Two electrons and a fixed charge of −0.5 in a trap, lowest ³S state: a lower bound from the local energy, built term by term

Electrons 1 and 2 move around a fixed centre of charge −0.5. Their distances from it are a and b, and from each other u, and ∇ acts on the coordinates of both. A harmonic trap of frequency 0.1 pulls both towards the centre. E is the lowest level with orbital angular momentum 0 whose spatial wave function is antisymmetric in 1 and 2. In atomic units
  H = −∇²/2 + V, with V = 1/(2a) + 1/(2b) + 1/u + a²/200 + b²/200.
A large variational calculation gives E ≈ 0.914977 (computed). The task is to prove a lower bound without a basis set.

Use Hylleraas's coordinates s = a + b, t = a − b and u. Let p = ab, and let c = (a² + b² − u²)/(2ab) be the cosine of the angle at the centre. So V = 1/u + s/(2p) + s²/400 + t²/400, and the configurations are |t| ≤ u ≤ s. The lowest state is unique and has no nodes beyond those that its symmetry forces, so it is χ times a function of s, t and u that is even in t, where χ = st. As ∇²χ = 0, ∇²(χf) = χΔf, where Δf = ∇²f + 2∇χ·∇f/χ. Then
  |∇s|² = 2, |∇t|² = 2, |∇u|² = 2, ∇s·∇t = 0, ∇s·∇u = s(1 − c)/u, ∇t·∇u = t(1 + c)/u, Δs = 4/s + 2s/p, Δt = 4/t − 2t/p, Δu = 8/u.

The local energy of φ = χ exp(−S) is
  W = Hφ/φ = V + ΔS/2 − |∇S|²/2.
For any state ψ of this form, integration by parts gives ⟨ψ|H − W|ψ⟩ = ∫|∇ψ − ψ∇φ/φ|²/2 ≥ 0, so E ≥ inf W (Barta's inequality). Here S must be finite inside the region. It may have cusps, but no kink across a surface, which would add a delta function to W. W is concave in the coefficients of S, so optimizing them is a convex problem with one constraint for each configuration, and only a few constraints are active. Adding a multiple of f to S changes W at the rate Δf/2 − ∇S·∇f. It can raise the best bound by at most its coefficient times the sum of these rates, weighted by the active constraints' Lagrange multipliers. Limits are for ε → 0⁺. Where W diverges, the constraint is that its leading coefficient is not negative, and the rates are those of that coefficient. The rates use the printed coefficients. Multipliers and optimized values are only computed. The multipliers add up to 1, apart from those where W diverges, and negligible ones are left out. “Proved” means that W ≥ the bound, with its denominators cleared, was verified rigorously for all configurations by Bernstein subdivision. Proved bounds are rounded down, and the gaps and their percentages come from the bounds and E as printed.

Start with S = αs + βu + γ(a² + b²), for which
  W = 2α/s + (4β + 1)/u + 6γ − β² + 2γa/s + 2γa/t + 2γb/s − 2γb/t + (2α + 1)s/(2p) + s²/400 + t²/400 − (α + γa + γb)² − (γa − γb)² − βs(1 − c)(α + γa + γb)/u − βt(1 + c)(γa − γb)/u.
With γ = 0.05, β = −0.1 and α = −0.1, E ≥ 0.857 is proved, which leaves a gap of 0.058 to the computed E.
At the optimum, the active constraints are:
  (1) s = 10, t = 0, u = 8.6 (119° apart as seen from the centre): multiplier 1
  (2) s = 1/ε, t = 0, u = 1/ε (both far away, in line on opposite sides of the centre): ε²W → 1/400 − γ², multiplier 40

Each new term comes from a scan of simple ones, with constants sized from the variational wave function. Every candidate in turn is added, with all the coefficients roughly optimized, and one is picked by how much of the gap it closes, with a penalty for a long Δf. The other candidates shown are sampled afterwards, favouring those that gain, but leaving out any that beat it or nearly tie. Pairs of the candidates shown are tried too, though some may be skipped. A pair is kept only if it looks clearly better than those tried that include the term picked and have no tiny coefficient. The search also tries dropping a term that it added earlier, or changing any constant in it. These tries are reported only when they are adopted.

Round 1. About 110 candidates are tried for a term δf, including these:
  f = t²/s, Δf = 12/s − 6t²/(sp).
  f = ln(100 + a²) + ln(100 + b²), Δf = 6/(100 + a²) + 4a/(s(100 + a²)) + 4a/(t(100 + a²)) − 4a²/(100 + a²)² + 6/(100 + b²) + 4b/(s(100 + b²)) − 4b/(t(100 + b²)) − 4b²/(100 + b²)².
  f = t⁴/(3 + s)⁴, Δf = 40t²/(3 + s)⁴ − 8t⁴/(p(3 + s)⁴) − 16t⁴/(s(3 + s)⁵) − 8st⁴/(p(3 + s)⁵) + 40t⁴/(3 + s)⁶.
  f = ln(10 + a²) + ln(10 + b²), Δf = 6/(10 + a²) + 4a/(s(10 + a²)) + 4a/(t(10 + a²)) − 4a²/(10 + a²)² + 6/(10 + b²) + 4b/(s(10 + b²)) − 4b/(t(10 + b²)) − 4b²/(10 + b²)².
With all the coefficients optimized again:
  f | rates at (1), (2) | weighted sum | best δ | bound
  t²/s | 0.6, 0 | 0.6 | 0.069 | 0.896
  ln(100 + a²) + ln(100 + b²) | 0.017, 0 | 0.017 | 2.3 | 0.895
  t⁴/(3 + s)⁴ | 0, 0 | 0 | no gain (meaning under about 1% of what is left to gain)
  ln(10 + a²) + ln(10 + b²) | −0.057, 0 | −0.057 | −0.50 | 0.875
Keep t²/s, so that S = αs + βu + γ(a² + b²) + δt²/s.
With δ = 0.07, γ = 0.05, β = −0.12 and α = −0.115, E ≥ 0.8957 is proved, which leaves a gap of 0.019.
At the optimum, the active constraints are:
  (1) s = 11.05, t = 2.92, u = 7.88 (87° apart as seen from the centre): multiplier 0.59
  (2) s = 10.6, t = 5.64, u = 10.6 (in line on opposite sides of the centre): multiplier 0.41
  (3) s = 1/ε, t = 0, u = 1/ε (both far away, in line on opposite sides of the centre): ε²W → 1/400 − γ², multiplier 9.4
Constraint (2) lies on s = u, where
  W = γ(t + u)/t − γ(u − t)/t + (2α + 4β + 6δ + 1)/u + γ(t + u)/u + γ(u − t)/u + 6γ + t²/400 + u²/400 − 12δt²/(u(u² − t²)) + 2(2α + 1)u/(u² − t²) − (α + β + 0.5γ(t + u) + 0.5γ(u − t) − δt²/u²)² − (0.5γ(t + u) − 0.5γ(u − t) + 2δt/u)².

Round 2. About 100 candidates are tried for a term ηf, including these:
  f = t²/(3 + u), Δf = 12/(3 + u) − 4t²/(p(3 + u)) − 4t²(3 + c)/(u(3 + u)²) + 4t²/(3 + u)³.
  f = ln(50 + s + u), Δf = 4/(s(50 + s + u)) + 8/(u(50 + s + u)) + 2s/(p(50 + s + u)) − 4/(50 + s + u)² − 2s(1 − c)/(u(50 + s + u)²).
  f = t²/u, Δf = −4t²(2 + c)/u³ + 12/u − 4t²/(up).
  f = ln(5 + s + u), Δf = 4/(s(5 + s + u)) + 8/(u(5 + s + u)) + 2s/(p(5 + s + u)) − 4/(5 + s + u)² − 2s(1 − c)/(u(5 + s + u)²).
  f = t⁴/s³, Δf = 40t²/s³ + 12t⁴/s⁵ − 14t⁴/(s³p).
One more from the sample is left out, because its weighted sum of rates is unreliable.
With all the coefficients optimized again:
  f | rates at (1), (2), (3) | weighted sum | best η | bound
  t²/(3 + u) | 0.31, −0.33, 0 | 0.048 | no gain
  ln(50 + s + u) | −0.0012, −0.00091, 0 | −0.0011 | −22 | 0.9061
  t²/u | 0.43, −0.39, 0 | 0.094 | 0.0049 | 0.8963
  ln(5 + s + u) | −0.0072, −0.0061, 0 | −0.0067 | −0.81 | 0.9007
  t⁴/s³ | 0.10, −0.013, 0 | 0.054 | no gain
Keep ln(50 + s + u), so that S = αs + βu + γ(a² + b²) + δt²/s + η ln(50 + s + u).
With η = −20, δ = 0.088, γ = 0.046, β = 0.171 and α = 0.2, E ≥ 0.9057 is proved, which leaves a gap of 0.0093.
At the optimum, the active constraints are:
  (1) s = 11.5, t = 6, u = 11.5 (in line on opposite sides of the centre): multiplier 0.56
  (2) s = 9.58, t = 0, u = 5.84 (75° apart as seen from the centre): multiplier 0.41
  (3) s = 23, t = 0, u = 23 (in line on opposite sides of the centre): multiplier 0.03

Round 3. About 90 candidates are tried for a term ζf, including these:
  f = u³/(30 + s)², Δf = 36u/(30 + s)² − 12su(1 − c)/(30 + s)³ − 8u³/(s(30 + s)³) − 4su³/(p(30 + s)³) + 12u³/(30 + s)⁴.
  f = u², Δf = 20.
  f = t²/u.
  f = ln(3 + s), Δf = 4/(s(3 + s)) + 2s/(p(3 + s)) − 2/(3 + s)².
  f = ln(10 + s), Δf = 4/(s(10 + s)) + 2s/(p(10 + s)) − 2/(10 + s)².
With all the coefficients optimized again:
  f | rates at (1), (2), (3) | weighted sum | best ζ | bound
  u³/(30 + s)² | −0.050, 0.054, −0.74 | −0.028 | −0.097 | 0.9079
  u² | −5.1, 8.4, −83 | −1.9 | −0.0017 | 0.9084
  t²/u | −0.37, 1.0, 0.26 | 0.21 | 0.0086 | 0.9074
  ln(3 + s) | −0.0051, 0.0033, −0.069 | −0.0036 | −0.20 | 0.9066
  ln(10 + s) | −0.0024, 0.0036, −0.054 | −0.0015 | −1.5 | 0.9074
Keep u², so that S = αs + βu + γ(a² + b²) + δt²/s + η ln(50 + s + u) + ζu².
With ζ = −0.0016, η = −26, δ = 0.09, γ = 0.046, β = 0.282 and α = 0.29, E ≥ 0.9081 is proved, which leaves a gap of 0.0069.
At the optimum, the active constraints are:
  (1) s = 10.2, t = 3.7, u = 7.9 (95° apart as seen from the centre): multiplier 0.86
  (2) s = 16, t = 8.2, u = 15.6 (150° apart as seen from the centre): multiplier 0.14
  (3) s = ε + ε², t = ε, u = ε (both at the centre, in line on the same side of the centre): ε²W → 2α − 6δ + η/25 + 1, multiplier 0.014

Round 4. About 90 candidates are tried for a term κf, including these:
  f = t²u/(3 + s)³, Δf = 4t²(3 + c)/(u(3 + s)³) + 12u/(3 + s)³ − 4t²u/(p(3 + s)³) + 6st²(c − 1)/(u(3 + s)⁴) − 12t²u/(s(3 + s)⁴) − 6st²u/(p(3 + s)⁴) + 24t²u/(3 + s)⁵.
  f = su²/(50 + s² + t²).
  f = su²/(500 + s² + t²).
  f = ln(5 + a) + ln(5 + b), Δf = 2/(a(5 + a)) + 2/(s(5 + a)) + 2/(t(5 + a)) − 1/(5 + a)² + 2/(b(5 + b)) + 2/(s(5 + b)) − 2/(t(5 + b)) − 1/(5 + b)².
With all the coefficients optimized again:
  f | rates at (1), (2), (3) | weighted sum | best κ | bound
  t²u/(3 + s)³ | 0.0085, −0.016, 0 | 0.0051 | 0.088 | 0.9086
  su²/(50 + s² + t²) | 0.16, −0.65, 0 | 0.047 | 0.034 | 0.9095
  su²/(500 + s² + t²) | 0.0891, −0.517, 0 | 0.0042 | no gain
  ln(5 + a) + ln(5 + b) | −0.00080, −0.048, 0.4 | −0.0018 | −0.51 | 0.9090
Keep su²/(50 + s² + t²), so that S = αs + βu + γ(a² + b²) + δt²/s + η ln(50 + s + u) + ζu² + κsu²/(50 + s² + t²).
With κ = 0.03, ζ = −0.002, η = −23.9, δ = 0.088, γ = 0.0478, β = 0.228 and α = 0.242, E ≥ 0.9093 is proved, which leaves a gap of 0.0057.
At the optimum, the active constraints are:
  (1) s = 10.48, t = 4.3, u = 8.76 (106° apart as seen from the centre): multiplier 0.94
  (2) s = 17, t = 0, u = 17 (in line on opposite sides of the centre): multiplier 0.03
  (3) s = 22.3, t = 12, u = 17.3 (83° apart as seen from the centre): multiplier 0.03
  (4) s = ε + ε², t = 0, u = ε² (both at the centre, in the same direction from the centre): ε²W → 4β + 2η/25 + 1, multiplier 0.012
  (5) s = ε + ε², t = ε, u = ε (both at the centre, in line on the same side of the centre): ε²W → 2α − 6δ + η/25 + 1, multiplier 0.0029

Round 5. About 90 candidates are tried for a term νf, including these:
  f = su, Δf = 2s(5 − c)/u + 4u/s + 2su/p.
  f = st²/(200 + s² + t²), Δf = 12s/(200 + s² + t²) + 4t²/(s(200 + s² + t²)) − 2st²/(p(200 + s² + t²)) − 48st²/(200 + s² + t²)² − 4s³t²/(p(200 + s² + t²)²) + 4st⁴/(p(200 + s² + t²)²) + 16s³t²/(200 + s² + t²)³ + 16st⁴/(200 + s² + t²)³.
  f = ln(50 + t²), Δf = 12/(50 + t²) − 4t²/(p(50 + t²)) − 8t²/(50 + t²)².
  f = ln(100 + a²) + ln(100 + b²).
  f = t⁴/(3 + s)⁴.
  f = t²/(300 + u²), Δf = 12/(300 + u²) − 4t²/(p(300 + u²)) − 4t²(7 + 2c)/(300 + u²)² + 16t²u²/(300 + u²)³.
With all the coefficients optimized again:
  f | rates at (1), (2), (3), (4), (5) | weighted sum | best ν | bound
  su | 2.4, −34, −55, 0, 0 | −0.41 | no gain
  st²/(200 + s² + t²) | −0.016, 0.21, −0.59, 0, 0 | −0.026 | −0.018 | 0.9098
  ln(50 + t²) | −0.015, 0.12, −0.16, 0, 0 | −0.015 | −0.019 | 0.9097
  ln(100 + a²) + ln(100 + b²) | 0.0108, −0.0954, −0.134, 0, 0 | 0.0033 | 0.55 | 0.9106
  t⁴/(3 + s)⁴ | 0.0055, 0, −0.0022, 0, 0 | 0.0051 | 0.25 | 0.9104
  t²/(300 + u²) | −0.00025, 0.010, −0.029, 0, 0 | −0.00081 | −0.14 | 0.9096
Keep ln(100 + a²) + ln(100 + b²), so that S = αs + βu + γ(a² + b²) + δt²/s + η ln(50 + s + u) + ζu² + κsu²/(50 + s² + t²) + ν(ln(100 + a²) + ln(100 + b²)).
With ν = 0.6, κ = 0.047, ζ = −0.0015, η = −17.7, δ = 0.074, γ = 0.0494, β = 0.1042 and α = 0.093, E ≥ 0.9103 is proved, which leaves a gap of 0.0047.

In all, S = 0.093s + 0.1042u + 0.0494(a² + b²) + 0.074t²/s − 17.7 ln(50 + s + u) − 0.0015u² + 0.047su²/(50 + s² + t²) + 0.6(ln(100 + a²) + ln(100 + b²))
gives E ≥ 0.9103. The gap is 8.1% of the first one. Optimized, all the terms give 0.9106, and leaving out one that was added earlier would give:
  without t²/s: 0.8957
  without ln(50 + s + u): 0.9014
  without u²: 0.9094
  without su²/(50 + s² + t²): 0.9089